Exactly solvable pieces for the mixed-spin (3/2, 1/2) Heisenberg model on a modulated square lattice, J = (1/2, 1)

Spins 3/2 (A sites) and 1/2 (B and C sites) sit on an infinite square lattice with a periodic pattern of couplings. Its 2D cell has four sites (A1, A2, B, C), and B(−1,0) is B shifted by (−1,0) cells. Each cell's eight bonds form two symmetry classes:
class 1, J₁ = 1/2: A1–B, A1–B(−1,0), A2–B, A2–B(−1,0) (making one-dimensional strands)
class 2, J₂ = 1: A1–C(0,−1), A1–C(−1,−1), A2–C, A2–C(−1,0) (making one-dimensional strands)
H = Σ J Sᵢ·Sⱼ counts each bond once, with ħ = 1. Bound the ground-state energy per site, e.

Decimal bounds are rounded outwards (lower ones down, upper ones up). Gaps and percentages come from the printed numbers.

Let cₖ be the mean of ⟨S·S⟩ over class k. The classes have 1 and 1 bonds per site, so e = (1/2)c₁ + c₂. An operator inequality on a small piece, averaged over its symmetry copies, constrains c₁ and c₂ in any state. Minimizing e under such constraints gives a lower bound. A piece's sites are numbered as listed, and a sum of spins shares its letter with its quantum number.

Single bonds allow −5/4 ≤ c₁, c₂ ≤ 3/4 for spins 1/2 and 3/2, so e ≥ −15/8, with the optimum c = (−5/4, −5/4).

Stars.
(a) On the four-arm star {B, A1, A2, A1(1,0), A2(1,0)}, K = S₂+S₃+S₄+S₅ and T = S₁+K give S₁·K = (1/2)T(T+1) − (1/2)K(K+1) − 3/8, with minimum −7/2 at (K, T) = (6, 11/2) (next −3 at (5, 9/2), then −5/2 at (4, 7/2)). Its four bonds of class 1 give 4c₁ ≥ −7/2, which the last optimum's −5 violates.
(b) The four-arm star {C, A2, A1(0,1), A2(1,0), A1(1,1)} has the levels of (a). Its four bonds of class 2 give 4c₂ ≥ −7/2, which the last optimum's −5 violates.
By (a) and (b), e = (1/8)(4c₁) + (1/4)(4c₂) ≥ −7/16 − 7/8 = −21/16, now at c = (−7/8, −7/8).

Complete multipartite pieces.
(c) On the square {B, C(0,−1), A1, A1(1,0)} (opposite corners first), K = S₁+S₂, L = S₃+S₄ and T = K+L give K·L = (1/2)T(T+1) − (1/2)L(L+1) − (1/2)K(K+1), with minimum −4 at (K, L, T) = (1, 3, 2) (next −3 at (1, 2, 1)). Its bonds 1–3, 1–4 (class 1) and 2–3, 2–4 (class 2) give 2c₁ + 2c₂ ≥ −4, which the last optimum's −7/2 satisfies.
They gain nothing, as c = (−7/8, −7/8) still satisfies all 3 inequalities kept for these pieces. The others are 4c₁ ≥ −4, from equal weights on the square {B, B(−1,0), A1, A2} (opposite corners first); and 4c₂ ≥ −4, from equal weights on the square {C(0,−1), C(−1,−1), A1, A2(0,−1)} (opposite corners first).

Trial states give upper bounds.
Put B and C down and A1 and A2 up in every cell. Then 4 of 4 and 4 of 4 bonds are antiparallel, so c = (−3/4, −3/4) and e ≤ −9/8 = −1.125.
On each antiparallel bond, with i up and j down, now apply exp(−2iθ SˣᵢSʸⱼ), and write s = sin θ, u = cos θ. These gates commute, and a partner of spin S shortens a site's mean spin by u^(2S). Summing 2S over a site's partners gives m = 4 (A1, A2) and 12 (B, C). With g = uᵐ⁻¹, a gated bond's ⟨S·S⟩ is multiplied by gᵢgⱼ + s(gᵢ + gⱼ):
  c₁ = −(3/4)u¹⁴ − (3/4)su³ − (3/4)su¹¹
  c₂ = −(3/4)u¹⁴ − (3/4)su³ − (3/4)su¹¹
At s = 0.13, c ≈ (−0.84946, −0.84946) and e ≤ −1.2741.

Each row keeps the pieces above it, except in the last column. Gaps run from the exact fractions above to the −1.2741 of the gated state, relative to its magnitude.
pieces added | inequalities kept for these pieces (the strongest for each left side) | e ≥ | gap | e ≥ from these and single bonds
single bonds | 4 | −1.8750 | 47% | −1.8750
stars | 5 | −1.3125 | 3.0% | −1.3125
complete multipartite pieces | 3 | −1.3125 | 3.0% | −1.5000
The last column also rests on:
  for complete multipartite pieces, e = (1/4)(2c₁ + 2c₂) + (1/8)(4c₂) ≥ −1 − 1/2 = −3/2
Of the inequalities kept in all rows together, three aren't printed above, as no bound in the table needs them.

So −1.3125 ≤ e ≤ −1.2741. The gated state leaves slack 0.1022 in (a) and 0.1022 in (b). Multiplied by 1/8 and 1/4, that is 33% and 67% of the gap of 0.0384. With e ≤ −1.2741, single bonds and the lettered inequalities force −0.875 ≤ c₁ ≤ −0.798; −0.875 ≤ c₂ ≤ −0.836. Separable pairs have c₁ ≥ −3/4 and c₂ ≥ −3/4, so there are entangled bonds in classes 1 and 2.